Weighted clusters for a compass–Heisenberg-type model on a six-coordinated hexagonal net, K = (−1, −1), J = 0.3

Spins 1/2 with Pauli matrices σ = (X, Y, Z) sit on an infinite six-coordinated hexagonal net. Its 3D cell has six sites (A1 to A6), and A5(1,0,1) is A5 shifted by (1,0,1) cells. Each cell's 18 bonds form two symmetry classes:
class 1, K₁ = −1: x-bonds A1–A5(1,0,1), A1–A5(0,−1,1), A1–A6, A1–A6(0,−1,0), A2–A4(1,0,0), A2–A4(0,−1,0), A2–A6, A2–A6(1,0,0), A3–A4, A3–A4(0,−1,0), A3–A5, A3–A5(1,0,0) (making a connected net)
class 2, K₂ = −1: y-bonds A1–A2, A1–A3(0,0,1), A2–A3, A4–A5, A4–A6, A5–A6(0,0,−1) (making chains)
H = Σ K σᵞᵢσᵞⱼ + J Σ σᵢ·σⱼ counts each bond once, with J = 0.3. Here γ is the bond's own axis. Bound the ground-state energy per site, e.

Bounds are rounded outwards (lower ones down, upper ones up), and a tiny safety margin can shift even round values. Unless stated otherwise, gaps and percentages come from the printed numbers.

Let k₁, k₂ be the means of ⟨σᵞσᵞ⟩ over each class and c₁, c₂ those of ⟨σ·σ⟩ over each class. Then e = −2k₁ − k₂ + 0.6 c₁ + 0.3 c₂. One bond is diagonal in Bell states, with levels 0.1, 1.3, −0.7, −0.7. Term by term, e ≥ −3 × 0.7 = −2.1000.

Any state bounds e from above. These repeat a unit along the given cell vectors, perhaps with commuting or disjoint gates on top, so that interval arithmetic can evaluate them on the infinite lattice.
optimized unit | repeated by | e ≤
six unentangled spins | (1,0,0) (0,1,0) (0,0,1) | −1.3 + 10⁻⁶
six spins with 18 commuting gates exp(−iθSᶻSᶻ), one a bond, in local axes | (1,0,0) (0,1,0) (0,0,1) | −1.3331
one 16-site and one 2-site cluster | (2,1,0) (1,2,0) (0,0,1) | −1.3194
one 16-site and one 2-site cluster joined by three 4-site and two 3-site gates | (2,1,0) (1,2,0) (0,0,1) | −1.3308

For Anderson's cluster bound, spread one cell's total couplings, −12 for k₁, −6 for k₂, 3.6 for c₁ and 1.8 for c₂, over the matching terms in a cluster, to make an operator W. Averaged over its symmetry copies, ⟨W⟩ = 6e in the ground state, so e ≥ λ/6 for its lowest eigenvalue λ. The weights can be tuned, and other terms added with weights that cancel over equivalent places, since neither changes that average. These are six of 50 clusters tried with tuned weights, each the best trade-off of bound and simplicity in its size range, except V, picked as a weaker contrast:
I, a class-1 bond with three of its nine neighbours: A1, A5(1,0,1), A3(0,0,1), A6(1,0,0), A1(1,1,0)
II, A1 with its six neighbours: A1, A2, A3(0,0,1), A6, A5(1,0,1), A6(0,−1,0), A5(0,−1,1)
III, A1 with its six neighbours and two further sites: A1, A2, A3(0,0,1), A6, A5(1,0,1), A6(0,−1,0), A5(0,−1,1), A5(0,0,1), A6(1,0,0)
IV, A1 with its six neighbours and four further sites: A1, A2, A3(0,0,1), A6, A5(1,0,1), A6(0,−1,0), A5(0,−1,1), A5(0,0,1), A6(1,0,0), A4(0,−1,0), A4(0,−1,1)
V, a class-2 bond with seven of its nine neighbours and two further sites: A1, A2, A6, A6(1,0,0), A6(0,−1,0), A4(0,−1,0), A5(1,0,1), A3, A3(0,0,1), A1(1,1,0), A2(−1,−1,0)
VI, A1 with its six neighbours and six further sites: A1, A2, A3(0,0,1), A6, A5(1,0,1), A6(0,−1,0), A5(0,−1,1), A5(0,0,1), A6(1,0,0), A4(0,−1,0), A4(0,−1,1), A4(1,0,0), A4(0,0,1)

The table has certified lower bounds on e, with the number of free weights in brackets. The gap is from a row's best bound to the best trial state's energy, relative to that energy's magnitude, 1.3331.
cluster | sites | bonds by class | equal weights | tuned weights | added pair terms | added four-site terms | gap | seconds
I | 5 | 4+2 | −1.4607 | −1.4408 (8) | −1.4260 (16) | none free | 7.0% | 0.1
II | 7 | 6+3 | −1.4225 | −1.3997 (6) | −1.3783 (12) | none free | 3.4% | 0.3
III | 9 | 8+5 | −1.4081 | −1.3792 (10) | −1.3637 (29) | not run | 2.3% | 0.9
IV | 11 | 10+7 | −1.4155 | −1.3685 (14) | −1.3584 (49) | not run | 1.9% | 10
V | 11 | 12+5 | −1.3891 | −1.3730 (14) | −1.3648 (43) | not run | 2.4% | 5
VI | 13 | 12+9 | −1.4092 | −1.3613 (18) | −1.3538 (72)* | not run | 1.6% | 65
A * marks a search that stopped early. On VI, tuned weights close 63% of the gap from −1.4092 and added pair terms 9.9%.

Number the sites of IV from 1 to 11. Each row's terms share its weight evenly.
for | terms | equal weight | mean in a ground state of that W | tuned weight
k₁ | 1–4, 1–5 | −2.4 | 0.185 | −3.456
k₁ | 1–6, 1–7 | −2.4 | 0.229 | −4.243
k₁ | 2–4, 3–5 | −2.4 | 0.398 | −3.743
k₁ | 2–9, 3–8 | −2.4 | 0.477 | 0.156
k₁ | 2–10, 3–11 | −2.4 | 0.450 | −0.714
k₂ | 1–2, 1–3 | −12/7 | 0.730 | −4.746
k₂ | 4–8, 5–9 | −12/7 | 0.757 | −0.788
k₂ | 6–7 | −6/7 | 0.937 | −0.296
k₂ | 6–10, 7–11 | −12/7 | 0.837 | −0.17
c₁ | 1–4, 1–5 | 0.72 | −0.502 | 0.952
c₁ | 1–6, 1–7 | 0.72 | −0.519 | 1.595
c₁ | 2–4, 3–5 | 0.72 | −0.159 | 1.457
c₁ | 2–9, 3–8 | 0.72 | −0.030 | −0.477
c₁ | 2–10, 3–11 | 0.72 | −0.077 | 0.073
c₂ | 1–2, 1–3 | 18/35 | 0.764 | 1.361
c₂ | 4–8, 5–9 | 18/35 | 0.634 | −0.099
c₂ | 6–7 | 9/35 | 0.988 | 0.619
c₂ | 6–10, 7–11 | 18/35 | 0.818 | −0.081
Equal weights let k₁ be 0.185 on 1–4 but 0.477 on the equivalent 2–9. Tuning gives these two terms the weights −1.7 and 0.078, and both means become 0.238 in a mixture of the tuned W's lowest states. With these rounded weights, interval Cholesky factorization proves W ≥ −8.2124, so e ≥ −1.3688. The table's −1.3685 comes from a separate certificate, with the weights tuned to seven decimals.

That optimum still tells apart operators that the lattice makes equivalent. Added terms equalize the sets (a), (b) and (c) in turn, each the best of up to four tried, using eight of the 35 further free weights.
set | added terms | mean just before its turn | weight
(a) | Z₁Z₂, Z₁Z₃ | −0.090 | 0.24
(a) | Z₅Z₉, Z₄Z₈ | −0.044 | 0.04
(a) | Z₆Z₇ | −0.185 | −0.3
(a) | Z₆Z₁₀, Z₇Z₁₁ | −0.091 | 0.02
(b) | Z₁Z₄, Z₁Z₅ | 0.119 | −2
(b) | Z₁Z₆, Z₁Z₇ | 0.135 | 0.27
(b) | Z₂Z₄, Z₃Z₅ | 0.135 | 1.04
(b) | Z₂Z₉, Z₃Z₈ | 0.158 | 0.47
(b) | Z₂Z₁₀, Z₃Z₁₁ | 0.145 | 0.22
(c) | X₄X₆, X₅X₇ | 0.203 | 0.19
(c) | X₄X₉, X₅X₈ | 0.148 | −0.19
The 18 earlier weights are now −6.04, −5.4, −0.39, 0.64, −0.81, −4.19, −1.05, −0.67, −0.09, 3.37, 1.59, −0.81, −0.74, 0.19, 1.02, 0.03, 0.88, −0.13. With this rounding, W ≥ −8.1685, so e ≥ −1.3615, a gain of 0.0073. With unrounded weights, the three steps bring 31%, 56% and 13% of the gain. The table's −1.3584 comes from a separate certificate, with all 49 free weights tuned to seven decimals.

The best lower bound is the table's entry for VI with added pair terms, whose certificate isn't printed. So −1.3538 ≤ e ≤ −1.3331, which is 0.0331 to 0.0538 below the unentangled state's −1.3.
uncertified mean | optimum of cluster VI | best trial state | difference × coefficient in e
k₁ | 0.1813 | 0.0828 | 0.1970
k₂ | 0.9065 | 0.9724 | −0.0659
c₁ | −0.6175 | −0.8149 | −0.1184
c₂ | 0.9537 | 0.9791 | 0.0076
The last column adds up to 0.0203, which differs from cluster VI's gap of 0.0207 as its optimum's means are only approximate.

Retuning cluster IV, without added terms, at other values of J gives these bounds, beside its uncertified means:
J | e ≥ | k₁ | k₂ | c₁ | c₂
−0.3 | −2.9563 | 0.97 | 0.12 | 0.98 | 1.00
−0.1 | −2.3656 | 0.96 | 0.14 | 0.97 | 0.99
0.1 | −1.7867 | 0.94 | 0.20 | 0.92 | 0.99
0.5 | −1.5001 | 0.00 | 1.00 | −1.00 | 1.00
0.7 | −1.7465 | −0.11 | 0.95 | −1.20 | 0.95
1.1 | −2.4600 | −0.24 | 0.65 | −1.32 | 0.56
Used as a trial state at another J, the original ground state has energy e + (2c₁ + c₂)(J − 0.3), which can't be below that row's bound. Since e ≤ −1.3331, J = 0.5 gives 2c₁ + c₂ ≥ (−1.5001 + 1.3331)/0.2 ≥ −0.835 and J = 0.1 gives 2c₁ + c₂ ≤ (−1.7867 + 1.3331)/(−0.2) ≤ 2.268.